Lowest level of a polyomino of 19 squares with hard, attractive and free walls

· · A B C D ·
· · E F G · ·
· H I J K L M
· N O P · · ·
· Q · · · · ·
R S · · · · ·

In the union of these 19 unit squares, a particle has the energy ∫|∇ψ|² + ∮αψ², so that ∂ψ/∂n + αψ = 0 on the boundary. Here α = 0 (free, or Neumann) along the top of LM; α = −1.5 along the bottom of RS, the top of H and the right of M; and α = ∞ (hard, ψ = 0) on every other wall. Bound the lowest eigenvalue λ, in the continuum, and decide its sign. Then bound the probabilities of some well-occupied squares.

Bounds, including those on probabilities, are rounded outwards (lower ones down, upper ones up). Gaps and the probabilities' ranges come from the printed numbers.

Along a straight run of squares, the energy per unit probability is at least the lowest level of an interval with the same length and end coefficients.

direction | runs | length | α at the ends | level ≥
along x | ABCD | 4 | ∞, ∞ | 0.6168
along x | EFG, NOP | 3 | ∞, ∞ | 1.0966
along x | HIJKLM | 6 | −1.5, ∞ | −2.2500
along x | Q | 1 | ∞, ∞ | 9.8696
along x | RS | 2 | ∞, ∞ | 2.4674
along y | AEIO, BFJP | 4 | ∞, ∞ | 0.6168
along y | CGK | 3 | ∞, ∞ | 1.0966
along y | D | 1 | ∞, ∞ | 9.8696
along y | HNQS | 4 | −1.5, −1.5 | −2.2718
along y | L, M | 1 | 0, ∞ | 2.4674
along y | R | 1 | −1.5, ∞ | −1.6586

No square's two runs are cheaper than H's, so slicing gives λ ≥ −4.5218.

From above, try a piecewise bilinear ψ with these corner values:

 ·  ·  0  0  0  0  0  ·
 ·  ·  0  0  0  0  0  ·
 ·  0  0  0  0  0  4 19
 ·  0  0  0  0  0  0  0
 ·  0  0  0  0  ·  ·  ·
 0  0  0  ·  ·  ·  ·  ·
 0  0  0  ·  ·  ·  ·  ·

Summed over A to S, ∫|∇ψ|² = (0 + 0 + 0 + 0 + 0 + 0 + 0 + 0 + 0 + 0 + 0 + 64 + 1356 + 0 + 0 + 0 + 0 + 0 + 0)/6 = 710/3 and ∫ψ² = (0 + 0 + 0 + 0 + 0 + 0 + 0 + 0 + 0 + 0 + 0 + 64 + 1812 + 0 + 0 + 0 + 0 + 0 + 0)/36 = 469/9. The integral of ψ² is 361/3 where α = −1.5. So λ ≤ 1011/938 ≤ 1.078.

Hersch's method gives each shared edge its own number p, and adds p∫ψ² over that edge to the energy on one side and −p∫ψ² on the other, which changes nothing in total. Each square then separates into intervals with these Robin coefficients at their ends (α at walls), and λ is at least the lowest square's level. The table gives each interval's two coefficients and its ground state, with rounded constants and coordinates measured within the square, and adds up the exact levels, each rounded down.

square | x ends: ground state | y ends: ground state | level ≥
A | (∞, −1.281): sinh(0.944x) | (−0.597, ∞): sin(1.06(1−y)) | −0.8919 + 1.1160 = 0.2241
B | (1.281, 0.526): cos(1.22x − 0.81) | (−1.389, ∞): sinh(1.12(1−y)) | 1.4839 − 1.2619 = 0.2220
C | (−0.526, 3.118): sin(0.709(1−x) + 0.22) | (−1.092, ∞): sinh(0.530(1−y)) | 0.5024 − 0.2812 = 0.2212
D | (−3.118, ∞): sinh(3.11(1−x)) | (∞, ∞): sin(πy) | −9.6442 + 9.8696 = 0.2254
E | (∞, −0.883): sin(0.586x) | (−0.453, 0.597): sinh(0.347(1−y) + 0.67) | 0.3428 − 0.1207 = 0.2221
F | (0.883, −1.082): cosh(1.11x + 1.1) | (0.439, 1.389): cos(1.21y − 0.35) | −1.2301 + 1.4528 = 0.2227
G | (1.082, ∞): sin(2.06(1−x)) | (−1.979, 1.092): cosh(2.00(1−y) + 0.61) | 4.2245 − 4.0016 = 0.2229
H | (∞, 0.067): sin(1.61x) | (0.83, −1.5): cosh(1.54y + 0.60) | 2.5995 − 2.3772 = 0.2223
I | (−0.067, −0.721): cosh(0.991x − 0.068) | (0.934, 0.453): cos(1.10y − 0.71) | −0.9823 + 1.2033 = 0.2210
J | (0.721, −0.533): sinh(0.430x + 0.69) | (1.859, −0.439): sin(0.637y + 0.33) | −0.1849 + 0.4062 = 0.2213
K | (0.533, −2.204): cosh(2.24x + 0.24) | (∞, 1.979): sin(2.28y) | −4.9963 + 5.2195 = 0.2232
L | (2.204, −1.527): sinh(1.50x + 0.83) | (∞, 0): sin(πy/2) | −2.2446 + 2.4674 = 0.2228
M | (1.527, −1.5): sinh(1.50x + 2.3) | (∞, 0): sin(πy/2) | −2.2458 + 2.4674 = 0.2216
N | (∞, −0.864): sin(0.630x) | (3.096, −0.83): sinh(0.417y + 0.14) | 0.3970 − 0.1739 = 0.2231
O | (0.864, −0.447): sin(0.164x + 0.19) | (∞, −0.934): sin(0.442y) | 0.0270 + 0.1954 = 0.2224
P | (0.447, ∞): sin(1.81(1−x)) | (∞, −1.859): sinh(1.75y) | 3.2854 − 3.0626 = 0.2228
Q | (∞, ∞): sin(πx) | (0.306, −3.096): cosh(3.11y + 0.099) | 9.8696 − 9.6485 = 0.2211
R | (∞, −0.277): sin(1.37x) | (−1.5, ∞): sinh(1.29(1−y)) | 1.8810 − 1.6586 = 0.2224
S | (0.277, ∞): sin(1.73(1−x)) | (−1.5, −0.306): cosh(1.66(1−y) − 0.19) | 2.9915 − 2.7705 = 0.2210

Hence λ ≥ 0.2210, set by I and S. Subdividing tightens this. Each row below uses the optimal p on its grid for the lower bound, and Rayleigh–Ritz with piecewise biquadratic functions for the upper one. The best trial state's kinetic energy is 4.77. Graded parts grow as 1:3:5:… from both ends.

parts per side | numbers p | functions | lower | upper | gap/kinetic energy | time
1 | 24 | 58 | 0.2216 | 0.2629 | 0.87% | 6 ms
2 equal | 124 | 270 | 0.2228 | 0.2317 | 0.19% | 10 ms
4 graded | 552 | 1150 | 0.2247 | 0.2284 | 0.078% | 40 ms
8 graded | 2320 | 4734 | 0.2258 | 0.2273 | 0.031% | 0.2 s
16 graded | 9504 | 19198 | 0.22641 | 0.22701 | 0.013% | 1.0 s

The attraction is too weak to pull λ below zero, which the printed certificate is the first to prove.

Add a potential ±v where the ground state has probability P. As a trial state it gives λ(±v) ≤ λ ± vP, so with λ ≤ 0.22701, Hersch's lower bounds on λ(+v) and λ(−v) confine P.

place | v | λ(+v) ≥ | λ(−v) ≥ | proved range of P | best trial state
M | 0.5 | 0.65475 | −0.25347 | 85.5% to 96.1% | 95.7%
L | 0.5 | 0.24625 | 0.20344 | 3.8% to 4.8% | 4.2%